Weighted clusters for the transverse-field Ising model on the J₁–J₂ pyrochlore lattice, J = (−1, 0.8), h = 2.5

Spins 1/2 with Pauli matrices X, Y, Z sit on the infinite J₁–J₂ pyrochlore lattice. Its 3D cell has four sites (A1 to A4), and A2(0,0,1) is A2 shifted by (0,0,1) cells. Each cell's 36 bonds form two symmetry classes:
class 1, J₁ = −1: A1–A2, A1–A2(0,0,1), A1–A3, A1–A3(1,0,0), A1–A4, A1–A4(0,1,0), A2–A3(1,0,0), A2–A3(0,0,−1), A2–A4(0,1,0), A2–A4(0,0,−1), A3–A4, A3–A4(−1,1,0) (first neighbours, making a connected net)
class 2, J₂ = 0.8: A1–A2(−1,0,0), A1–A2(0,−1,0), A1–A2(1,0,1), A1–A2(0,1,1), A1–A3(0,1,0), A1–A3(0,0,−1), A1–A3(1,−1,0), A1–A3(1,0,1), A1–A4(1,0,0), A1–A4(0,0,−1), A1–A4(−1,1,0), A1–A4(0,1,1), A2–A3, A2–A3(0,1,0), A2–A3(1,0,−1), A2–A3(1,−1,−1), A2–A4, A2–A4(1,0,0), A2–A4(0,1,−1), A2–A4(−1,1,−1), A3–A4(−1,0,0), A3–A4(0,1,0), A3–A4(−1,0,−1), A3–A4(0,1,1) (second neighbours, making a connected net)
H = Σ J ZᵢZⱼ − h Σ Xᵢ counts each bond once, with h = 2.5. Bound the ground-state energy per site, e.

Bounds are rounded outwards (lower ones down, upper ones up). Unless stated otherwise, gaps and percentages come from the printed numbers.

Let z₁, z₂ be the means of ⟨ZZ⟩ over each class and x that of ⟨X⟩ over the sites. Then e = −3z₁ + 4.8 z₂ − 2.5 x. A site's X term anticommutes with its half of its bonds, of norm 7.8. Their squares add, so e ≥ −√(2.5² + 7.8²) ≥ −8.1909.

Any state bounds e from above. These repeat a unit along the given cell vectors, perhaps with commuting or disjoint gates on top, so that interval arithmetic can evaluate them on the infinite lattice.
optimized unit | repeated by | e ≤
eight unentangled spins | (1,0,0) (1,−1,1) (0,1,1) | −3.2009
eight spins with 72 commuting gates exp(−iθSᶻSᶻ), one a bond, in local axes | (1,0,0) (1,−1,1) (0,1,1) | −3.2228
one 16-site cluster | (1,1,1) (1,0,2) (1,−1,−1) | −3.2103
one 16-site cluster joined by four 4-site gates | (1,1,1) (1,0,2) (1,−1,−1) | −3.2156

For Anderson's cluster bound, spread one cell's total couplings, −12 for z₁, 19.2 for z₂ and −10 for x, over the matching terms in a cluster, to make an operator W. Averaged over its symmetry copies, ⟨W⟩ = 4e in the ground state, so e ≥ λ/4 for its lowest eigenvalue λ. The weights can be tuned, and other terms added with weights that cancel over equivalent places, since neither changes that average. These are six of 50 clusters tried with tuned weights, each the best trade-off of bound and simplicity in its size range, except III, picked as a weaker contrast:
I, a triangle with two of its 33 neighbours: A1, A2, A4, A2(0,−1,0), A4(0,0,−1)
II, a triangle with four of its 33 neighbours: A1, A2, A4, A3, A3(1,0,0), A2(0,−1,0), A4(0,0,−1)
III, A1 with six of its 18 neighbours: A1, A2, A3, A4, A2(0,0,1), A3(1,0,0), A4(0,1,0)
IV, a triangle with five of its 33 neighbours: A1, A2, A4, A1(0,−1,−1), A2(0,−1,0), A4(0,0,−1), A3, A3(1,0,0)
V, a class-1 bond with eight of its 26 neighbours: A1, A2, A3, A4, A3(0,0,−1), A4(0,0,−1), A2(−1,0,0), A2(0,−1,0), A1(−1,0,−1), A1(0,−1,−1)
VI, a class-1 tetrahedron with nine of its 36 neighbours: A1, A2, A3(1,0,0), A4(0,1,0), A2(0,0,1), A2(1,0,1), A2(0,1,1), A1(1,0,1), A1(0,1,1), A3(1,0,1), A4(0,1,1), A3(1,1,1), A4(1,1,1)

The table has certified lower bounds on e, with the number of free weights in brackets. The gap is from a row's best bound to the best trial state's energy, relative to that energy's magnitude, 3.2228.
cluster | sites | bonds by class | equal weights | tuned weights | added pair terms | added three-site terms | gap | seconds
I | 5 | 4+4 | −4.7649 | −4.1443 (5) | −4.0791 (11) | −4.0757 (34) | 26% | 0.1
II | 7 | 8+8 | −4.4601 | −3.8939 (10) | −3.8058 (24) | −3.7498 (83) | 16% | 0.7
III | 7 | 12+6 | −6.8426 | −4.3828 (2) | −4.2619 (4) | −4.2138 (9) | 31% | 0.3
IV | 8 | 10+10 | −4.1511 | −3.8182 (13) | −3.7133 (37) | −3.6979 (164) | 15% | 6
V | 10 | 13+16 | −4.0544 | −3.7404 (9) | −3.5655 (35) | −3.5424 (187) | 9.9% | 20
VI | 13 | 21+24 | −3.9640 | −3.5648 (11) | −3.5315 (36) | not run | 9.6% | 30
On VI, tuned weights close 54% of the gap from −3.9640 and added pair terms 4.5%. The 5 sites of I beat the 7 of III by 0.1381.

Number the sites of VI from 1 to 13. Each row's terms share its weight evenly.
for | terms | equal weight | mean in a ground state of that W | tuned weight
z₁ | 1–2, 2–3, 2–4 | −12/7 | 0.826 | −0.2
z₁ | 1–3, 1–4, 3–4 | −12/7 | 0.860 | −1.7
z₁ | 1–5, 3–6, 4–7 | −12/7 | −0.305 | −2.8
z₁ | 5–10, 5–11, 6–8, 6–13, 7–9, 7–12 | −24/7 | 0.764 | −3.2
z₁ | 8–10, 9–11, 12–13 | −12/7 | −0.264 | −2.6
z₁ | 8–13, 9–12, 10–11 | −12/7 | 0.755 | −1.5
z₂ | 1–6, 1–7, 3–5, 3–7, 4–5, 4–6 | 4.8 | −0.307 | 4.9
z₂ | 1–10, 1–11, 3–8, 3–13, 4–9, 4–12 | 4.8 | −0.283 | 4.9
z₂ | 5–8, 5–9, 6–10, 6–12, 7–11, 7–13 | 4.8 | −0.269 | 4.7
z₂ | 8–11, 8–12, 9–10, 9–13, 10–13, 11–12 | 4.8 | −0.272 | 4.7
x | 1, 3, 4 | −30/13 | 0.367 | −2.8
x | 2 | −10/13 | 0.469 | 0
x | 5, 6, 7 | −30/13 | 0.484 | −2.4
x | 8, 9, 10, 11, 12, 13 | −60/13 | 0.493 | −4.8
Equal weights let z₁ be −0.305 on 1–5 but 0.860 on the equivalent 1–3. Tuning gives these two terms the weights −0.93 and −0.57, and both means become 0.198 in a mixture of the tuned W's lowest states. With these rounded weights, interval Cholesky factorization proves W ≥ −14.2597, so e ≥ −3.5650. The table's −3.5648 comes from a separate certificate, with the weights tuned to seven decimals.

That optimum still tells apart operators that the lattice makes equivalent. Added terms equalize the sets (a), (b) and (c) in turn, each the best of up to four tried, using eleven of the 25 further free weights.
set | added terms | mean just before its turn | weight
(a) | Y₁Y₂, Y₂Y₃, Y₂Y₄ | −0.063 | 0.94
(a) | Y₁Y₃, Y₁Y₄, Y₃Y₄ | −0.131 | 1.15
(a) | Y₁Y₅, Y₃Y₆, Y₄Y₇ | −0.211 | −0.99
(a) | Y₅Y₁₀, Y₅Y₁₁, Y₆Y₁₃, Y₇Y₁₂, Y₆Y₈, Y₇Y₉ | −0.143 | −0.55
(a) | Y₈Y₁₀, Y₉Y₁₁, Y₁₂Y₁₃ | −0.212 | −0.63
(a) | Y₈Y₁₃, Y₉Y₁₂, Y₁₀Y₁₁ | −0.143 | 0.08
(b) | X₁X₂, X₂X₃, X₂X₄ | 0.560 | −0.1
(b) | X₁X₃, X₁X₄, X₃X₄ | 0.560 | −0.21
(b) | X₁X₅, X₃X₆, X₄X₇ | 0.563 | 0.27
(b) | X₅X₁₀, X₅X₁₁, X₆X₁₃, X₇X₁₂, X₆X₈, X₇X₉ | 0.561 | −0.65
(b) | X₈X₁₀, X₉X₁₁, X₁₂X₁₃ | 0.577 | 0.81
(b) | X₈X₁₃, X₉X₁₂, X₁₀X₁₁ | 0.566 | −0.12
(c) | Z₁Z₁₂, Z₁Z₁₃, Z₃Z₁₁, Z₄Z₈, Z₃Z₉, Z₄Z₁₀ | 0.132 | −0.56
(c) | Z₅Z₁₂, Z₅Z₁₃, Z₆Z₁₁, Z₇Z₁₀, Z₇Z₈, Z₆Z₉ | 0.146 | 0.56
The 14 earlier weights are now −0.03, −2.12, −3.91, −3.54, −1.95, −0.45, 6.7, 6.21, 3.9, 2.39, −4.64, 0.08, −2.29, −3.15. With this rounding, W ≥ −14.1343, so e ≥ −3.5336, a gain of 0.0314. With unrounded weights, the three steps bring 91%, 6% and 3% of the gain. The table's −3.5315 comes from a separate certificate, with all 36 free weights tuned to seven decimals.

The best lower bound is the table's entry for VI with added pair terms, whose certificate isn't printed. So −3.5315 ≤ e ≤ −3.2228, which is 0.0219 to 0.3306 below the unentangled state's −3.2009.
uncertified mean | optimum of cluster VI | best trial state | difference × coefficient in e
z₁ | 0.1727 | 0.2480 | −0.2259
z₂ | −0.2464 | −0.2462 | 0.0010
x | 0.7323 | 0.5189 | 0.5335
The last column adds up to 0.3086, which differs from cluster VI's gap of 0.3087 owing to rounding.

Retuning cluster V, without added terms, at other values of h gives these bounds, beside its uncertified means:
h | e ≥ | z₁ | z₂ | x
1 | −2.8340 | 0.28 | −0.32 | 0.44
1.5 | −3.0868 | 0.25 | −0.31 | 0.57
2 | −3.3946 | 0.23 | −0.29 | 0.66
3 | −4.1138 | 0.19 | −0.26 | 0.77
3.5 | −4.5081 | 0.18 | −0.24 | 0.81
4.5 | −5.3421 | 0.16 | −0.21 | 0.86
Used as a trial state at another h, the original ground state has energy e + (−x)(h − 2.5), which can't be below that row's bound. Since e ≤ −3.2228, h = 1 gives x ≥ (−2.8340 + 3.2228)/1.5 ≥ 0.259.